Proving Temple's hypothesis for ¹A′, ³A′ and ³A″ in BeHe₂⁶⁺ (isosceles triangle with apex angle 90°, R = 1 bohr)

Two electrons move in the continuum around fixed nuclei: Be and He(2) are each a distance R from He(1), at an angle of 90°, where R = 1. In atomic units Ĥ = h₁ + h₂ + 1/r₁₂, with h = −∇²/2 − 4/r_Be − 2/r_He(1) − 2/r_He(2). Energies omit the nuclear repulsion, 4/1 + 8/1 + 8/1.4142 ≈ 17.657. The point group is Cs, with Be at (0.56, 0, 0), He(1) at (−0.34, −0.45, 0) and He(2) at (−0.78, 0.45, 0). In each of the sectors ¹A′ (totally symmetric), ³A′ and ³A″ (transforming like z), the levels are E₀ ≤ E₁ ≤ …, with each multiplet counted once. How much repulsion must a bound on E₁ keep for Temple's inequality to bound E₀?

Bounds are rounded outwards (lower ones and ρ down, upper ones up). Gaps and widths come from the printed numbers, and the gaps are rounded up.

For a normalized ψ of K symmetrized correlated Gaussians, λ = ⟨Ĥ⟩ is an upper bound and r = (Ĥ − λ)ψ is the residual. If λ < ρ ≤ E₁, then (Ĥ − E₀)(Ĥ − ρ) ≥ 0, which gives Temple's E₀ ≥ λ − ‖r‖²/(ρ − λ). Even with half its kinetic energy, h is certified to stay above −22. So with T the electrons' kinetic energy and any s > 0, Ĥ + c ≥ (T + s)/2 for c = 44 + s/2. Dividing the product by Ĥ + c discounts the residual's short wavelengths, and gives the weighted bound E₀ ≥ λ − μ(ρ + c)/(ρ − λ) for a certified μ ≥ 2⟨r|(T + s)⁻¹|r⟩. Both norms are rounded up far enough to cover the rounding of λ.

The states of h below −1.53 are counted by the eigenvalues above 1 of its Birman–Schwinger kernel. Expanding that in 1950 Sturmians, with a bound on the rest, shows that eigenvalue number 30 is at most 0.97, so there are only 29: 19×a′ + 10×a″. Gaussian orbitals |i⟩ approximate those, and 7×a′ + 3×a″ more, marked °, allow for correlation. Bounds on their residuals prove h ≥ Σ eᵢ|i⟩⟨i| − 1.53(1 − P), where P projects on all 39. These are the main ones used below, with their radius about the centre of charge, their mean inverse distance from each kind of centre (which shows where they sit) and their e:

orbital | √⟨r²⟩ | ⟨1/r_Be⟩ | ⟨1/r_He(1)⟩ | ⟨1/r_He(2)⟩ | e
1a′ | 0.668 | 3.89 | 1.09 | 0.74 | −11.522
2a′ | 0.832 | 1.22 | 2.00 | 1.47 | −7.646
3a′ | 1.03 | 0.95 | 1.43 | 1.55 | −5.894
1a″ | 1.10 | 1.12 | 0.97 | 0.78 | −5.039
4a′ | 1.3 | 1.09 | 0.89 | 1.00 | −4.370
5a′ | 1.5 | 1.13 | 0.68 | 0.77 | −4.153
6a′ | 1.4 | 0.96 | 1.03 | 0.81 | −3.756
2a″ | 1.5 | 0.81 | 0.77 | 0.79 | −3.410
3a″ | 1.7 | 0.68 | 0.72 | 0.64 | −3.044
9a′ | 2.2 | 0.57 | 0.65 | 0.62 | −2.806
4a″ | 2.3 | 0.60 | 0.56 | 0.48 | −2.611
5a″ | 2.3 | 0.52 | 0.50 | 0.54 | −2.053
7a″ | 2.9 | 0.46 | 0.44 | 0.44 | −1.918
19a′ | 3.7 | 0.36 | 0.39 | 0.37 | −1.666
11a″° | 1.8 | 1.20 | 0.94 | 0.88 | −0.672
25a′° | 1.7 | 2.54 | 1.12 | 0.75 | −0.323
26a′° | 1.9 | 1.20 | 1.52 | 1.30 | −0.244

Without repulsion a configuration has its bare energy, the sum of its e. A state with an electron outside P is only known to lie above −11.522 − 1.53 = −13.052, a ceiling on every bound from these orbitals. Bazley's projection restores part of the repulsion: by Cauchy–Schwarz, 1/r₁₂ is at least the operator that is (Q r₁₂ Q)⁻¹ on a set Q of configurations and 0 elsewhere, so that replacement lowers every level. A bound is set either by an eigenvalue of the matrix inside Q or by something left outside. Q starts from the lowest two configurations. Each later step adds the lowest one outside if that holds the bound down, and otherwise the one that gains most at that step. The first few give a certificate: with their bare energies D on a diagonal and a rounded matrix M ≥ Q r₁₂ Q, completing squares in D + M⁻¹ − x leaves as many negative ones as there are eigenvalues below x. That is done with the exact M⁻¹ and shown rounded, without terms under 0.0005, and rounding M and x can leave it a little below the table's row for the same configurations. The conclusions use each table's last row, and not these short certificates. Each table also shows how far below λ the two bounds on E₀ fall with that ρ, rounded up.

¹A′ has 26·27/2 (a′⊗a′) + 13·14/2 (a″⊗a″) = 442 configurations. With K = 256 (23 s), λ = −20.7871970, ‖r‖² = 1.08, s = 10, c = 49 and μ = 8.94×10⁻⁶.

added to Q | its bare energy | ρ set by | ρ | ρ − λ | Temple gap | weighted gap
nothing |  | 1a′ 2a′ | −19.168 | 1.6191970 | 0.667 | 0.0001648
(1a′)² | −11.522 − 11.522 = −23.044 | 1a′ 2a′ | −19.168 | 1.6191970 | 0.667 | 0.0001648
1a′ 2a′ | −11.522 − 7.646 = −19.168 | Q's matrix | −18.189 | 2.5981970 | 0.416 | 0.0001061
1a′ 4a′ | −11.522 − 4.370 = −15.892 | Q's matrix | −18.165 | 2.6221970 | 0.412 | 0.0001052
1a′ 6a′ | −11.522 − 3.756 = −15.278 | Q's matrix | −18.153 | 2.6341970 | 0.410 | 0.0001047
1a′ 25a′° | −11.522 − 0.323 = −11.845 | Q's matrix | −18.146 | 2.6411970 | 0.409 | 0.0001045
1a′ 5a′ | −11.522 − 4.153 = −15.675 | Q's matrix | −18.138 | 2.6491970 | 0.408 | 0.0001042
all 442 |  | Q's matrix | −18.020 | 2.7671970 | 0.391 | 0.0001001

Dropping the repulsion already gives ρ > λ. For the first three, with x = −18.166:

rows of M | rows of M⁻¹, to four decimals | diagonal of D + M⁻¹ − x
0.570  −0.150  0.044 | 1.8212  0.2479  −0.0197 | −3.0568
−0.150  1.084  −0.224 | 0.2479  0.9917  0.1690 | −0.0103
0.044  −0.224  1.250 | −0.0197  0.1690  0.8310 | 3.1050

The quadratic form is about 3.105(v₃ − 0.006v₁ + 0.054v₂)² − 3.057(v₁ − 0.081v₂)² + 0.0008v₂². Outside Q nothing is below 1a′ 3a′ at −17.416, so E₁ ≥ −18.166, against the table's −18.165.

³A′ has 26·25/2 (a′⊗a′) + 13·12/2 (a″⊗a″) = 403 configurations. With K = 256 (24 s), λ = −18.224072, ‖r‖² = 1.04, s = 10, c = 49 and μ = 2.09×10⁻⁵.

added to Q | its bare energy | ρ set by | ρ | ρ − λ | Temple gap | weighted gap
nothing |  | 1a′ 3a′ | −17.416 | 0.808072 | 1.29 | 0.000817
1a′ 2a′ | −11.522 − 7.646 = −19.168 | 1a′ 3a′ | −17.416 | 0.808072 | 1.29 | 0.000817
1a′ 3a′ | −11.522 − 5.894 = −17.416 | Q's matrix | −16.629 | 1.595072 | 0.653 | 0.000425
1a′ 9a′ | −11.522 − 2.806 = −14.328 | Q's matrix | −16.616 | 1.608072 | 0.647 | 0.000421
1a′ 26a′° | −11.522 − 0.244 = −11.766 | Q's matrix | −16.612 | 1.612072 | 0.646 | 0.000420
1a′ 19a′ | −11.522 − 1.666 = −13.188 | Q's matrix | −16.606 | 1.618072 | 0.643 | 0.000419
1a′ 6a′ | −11.522 − 3.756 = −15.278 | Q's matrix | −16.602 | 1.622072 | 0.642 | 0.000418
all 403 |  | Q's matrix | −16.553 | 1.671072 | 0.623 | 0.000406

Dropping the repulsion already gives ρ > λ. For the first three, with x = −16.617:

rows of M | rows of M⁻¹, to four decimals | diagonal of D + M⁻¹ − x
1.196  −0.109  −0.003 | 0.8428  0.0731  0.0090 | −1.7082
−0.109  1.285  −0.233 | 0.0731  0.7999  0.0856 | 0.0009
−0.003  −0.233  2.180 | 0.0090  0.0856  0.4679 | 2.7569

The quadratic form is about 2.757(v₃ + 0.003v₁ + 0.031v₂)² − 1.708(v₁ − 0.043v₂)² + 0.0014v₂². Outside Q nothing is below 1a′ 4a′ at −15.892, so E₁ ≥ −16.617, against the table's −16.616.

³A″ has 26·13 (a′⊗a″) = 338 configurations. With K = 256 (42 s), λ = −15.59370, ‖r‖² = 0.855, s = 10, c = 49 and μ = 5.38×10⁻⁵.

added to Q | its bare energy | ρ set by | ρ | ρ − λ | Temple gap | weighted gap
nothing |  | 1a′ 2a″ | −14.932 | 0.66170 | 1.30 | 0.00277
1a′ 1a″ | −11.522 − 5.039 = −16.561 | 1a′ 2a″ | −14.932 | 0.66170 | 1.30 | 0.00277
1a′ 2a″ | −11.522 − 3.410 = −14.932 | 1a′ 3a″ | −14.566 | 1.02770 | 0.832 | 0.00181
1a′ 3a″ | −11.522 − 3.044 = −14.566 | Q's matrix | −14.284 | 1.30970 | 0.653 | 0.00143
1a′ 7a″ | −11.522 − 1.918 = −13.440 | Q's matrix | −14.270 | 1.32370 | 0.646 | 0.00142
1a′ 11a″° | −11.522 − 0.672 = −12.194 | Q's matrix | −14.252 | 1.34170 | 0.638 | 0.00140
1a′ 5a″ | −11.522 − 2.053 = −13.575 | Q's matrix | −14.244 | 1.34970 | 0.634 | 0.00139
all 338 |  | Q's matrix | −14.222 | 1.37170 | 0.624 | 0.00137

Dropping the repulsion already gives ρ > λ. For the first three, with x = −14.285:

rows of M | rows of M⁻¹, to four decimals | diagonal of D + M⁻¹ − x
1.178  −0.200  0.003 | 0.8674  0.1087  0.0008 | −1.4086
−0.200  1.596  −0.036 | 0.1087  0.6405  0.0133 | −0.0065
0.003  −0.036  1.706 | 0.0008  0.0133  0.5864 | 0.3054

The quadratic form is about −1.409(v₁ − 0.077v₂ − 0.001v₃)² + 0.305(v₃ + 0.044v₂)² + 0.0013v₂². Outside Q nothing is below 1a′ 4a″ at −14.133, so E₁ ≥ −14.285, against the table's −14.284.

Below, E₀ is enclosed by λ and the smallest gap. Separate Ritz calculations bound E₁ from above. The width of E₀'s enclosure is given relative to the ionization energy (the ion's ground energy, from a separate trial function, less this level's upper bound: −11.511 + 20.787 = 9.276 for ¹A′, −11.511 + 18.224 = 6.713 for ³A′, −11.511 + 15.593 = 4.082 for ³A″).

sector | leading configurations of E₀ → E₁ (uncertified) | E₀ | width | E₁ | E₁ − E₀
¹A′ | (1a′)² (96%) → 1a′ 2a′ (95%) | [−20.7872971, −20.7871970] | 0.0011% | [−18.02, −17.927] | [2.767, 2.861]
³A′ | 1a′ 2a′ (99%) → 1a′ 3a′ (98%) | [−18.224478, −18.224072] | 0.0060% | [−16.553, −16.525] | [1.671, 1.700]
³A″ | 1a′ 1a″ (98%) → 1a′ 2a″ (96%) | [−15.59507, −15.59370] | 0.034% | [−14.222, −14.185] | [1.371, 1.411]

The second Ritz value of ψ's Gaussians, −16.501 in ³A′ and −14.175 in ³A″, is above E₁ and would be a false ρ. The lowest triplet is ³A′, as the same methods give ³A″ ≥ −15.59507.